Proving the ground-state spin of a seven-site cluster with 10 bonds as a site energy varies

The seven sites have one orbital each, and the 10 bonds are 1–2–3–4–5, 6–7, 1–4, 1–5, 1–6, 1–7 and 2–5. The Hamiltonian is H = −t Σ hᵢⱼ + U Σ nᵢ↑nᵢ↓, where hᵢⱼ = Σσ (c†ᵢσ cⱼσ + h.c.) hops along a bond. Here t = 1 and U = 8, so energies are in units of t.

Let H(λ) be this Hamiltonian with the energy of sites 2 and 4 raised by λ. E(S) is the finite model's lowest energy with six electrons and total spin S. Which spin is lowest at each point of 1.5 ≤ λ ≤ 6?

Lower bounds are rounded down, intervals where the spin is proved are rounded inwards, and those that contain a crossing outwards. Percentages come from the printed intervals.

Values on a grid prove nothing in between, but each E is a minimum of functions linear in λ, and so is concave. It therefore lies above the chord through any two lower bounds, between their points, and below the straight line ⟨H(λ)⟩ of any one trial state, whose slope is that state's occupation of the shifted sites. The lower bounds below come from verified Cholesky factorizations (the numbers of multiplets are 490 for S = 0 and 588 for S = 1; 1.2 s in all), and the lines from the lowest state at each point, rounded upwards.

λ | E(0) ≥ | line above E(0) | E(1) ≥ | line above E(1) | other spins ≥
1.5 | −2.4608 | −4.9628 + 1.6681λ | −2.4022 | −4.7865 + 1.5896λ | −1.7831
2.2 | −1.3290 | −4.7708 + 1.5645λ | −1.3231 | −4.6101 + 1.4942λ | −0.7673
2.5 | −0.8665 | −4.6639 + 1.5191λ | −0.8807 | −4.5188 + 1.4553λ | −0.3488
3 | −0.1533 | −3.4178 + 1.0883λ | −0.1685 | −4.3533 + 1.395λ | 0.3283
3.5 | 0.3706 | −2.8027 + 0.9067λ | 0.3402 | −2.9147 + 0.93λ | 0.9760
4 | 0.8125 | −2.6306 + 0.8609λ | 0.7936 | −2.7416 + 0.8839λ | 1.4180
4.5 | 1.2310 | −2.4274 + 0.8131λ | 1.2240 | −2.5457 + 0.8378λ | 1.8362
5 | 1.6251 | −2.1875 + 0.7626λ | 1.6311 | −2.3214 + 0.7906λ | 2.2294
5.4 | 1.9216 | −1.9661 + 0.72λ | 1.9396 | −2.1185 + 0.7516λ | 2.5250
6 | 2.3336 | −1.5818 + 0.6526λ | 2.3724 | −1.7717 + 0.6907λ | 2.9348

The lines above E(0) from λ = 1.5 and 2.2 meet at λ ≈ 1.8533, at a height of −1.8713. The nearest rival chord, under E(1), is at −1.8576 there and clears both ends too, so S = 0 on that whole interval. Between λ = 5 and 4.5, the chord under E(1) minus the line −2.1875 + 0.7626λ above E(0) goes from 0.0056 to −0.0202, which gives S = 0 from 5 down to 4.90. Between λ = 3.5 and 3, the chord under E(0) minus the line −2.9147 + 0.93λ above E(1) goes from 0.0303 to −0.0286, which gives S = 1 from 3.5 down to 3.25. The points were chosen one at a time, each near the middle of a long stretch that was still open. Using every interval's chords and the lines from its two ends, they decide this much:

point added | proved | share of the range left open
1.5 and 6 | S = 0 on (1.5, 1.59) and (5.91, 6) | 96%
4 | S = 0 on (1.5, 1.64) and (5.72, 6); S = 1 on (3.96, 4.14) | 87%
3 | S = 0 on (1.5, 1.82) and (5.72, 6); S = 1 on (2.9, 3.03) and (3.78, 4.14) | 76%
5 | S = 0 on (1.5, 1.82), (4.93, 5.26) and (5.57, 6); S = 1 on (2.9, 3.03) and (3.78, 4.25) | 63%
2.5 | S = 0 on (1.5, 1.89), (4.93, 5.26) and (5.57, 6); S = 1 on (2.4, 3.03) and (3.78, 4.25) | 50%
3.5 | S = 0 on (1.5, 1.89), (4.93, 5.26) and (5.57, 6); S = 1 on (2.4, 3.04) and (3.25, 4.25) | 38%
4.5 | S = 0 on (1.5, 1.89), (4.9, 5.26) and (5.57, 6); S = 1 on (2.4, 3.04) and (3.25, 4.63) | 29%
2.2 | S = 0 on (1.5, 2.26), (4.9, 5.26) and (5.57, 6); S = 1 on (2.33, 3.04) and (3.25, 4.63) | 19%
5.4 | S = 0 on (1.5, 2.26) and (4.9, 6); S = 1 on (2.33, 3.04) and (3.25, 4.63) | 12%

The singlet and the triplet cross somewhere in 2.26 ≤ λ ≤ 2.33. At λ = 2.2 their lines' slopes are 1.5645 and 1.4942, so raising λ favours the triplet. The triplet and the singlet cross somewhere in 4.63 ≤ λ ≤ 4.90. At λ = 5 their lines' slopes are 0.7906 and 0.7626, so raising λ favours the singlet.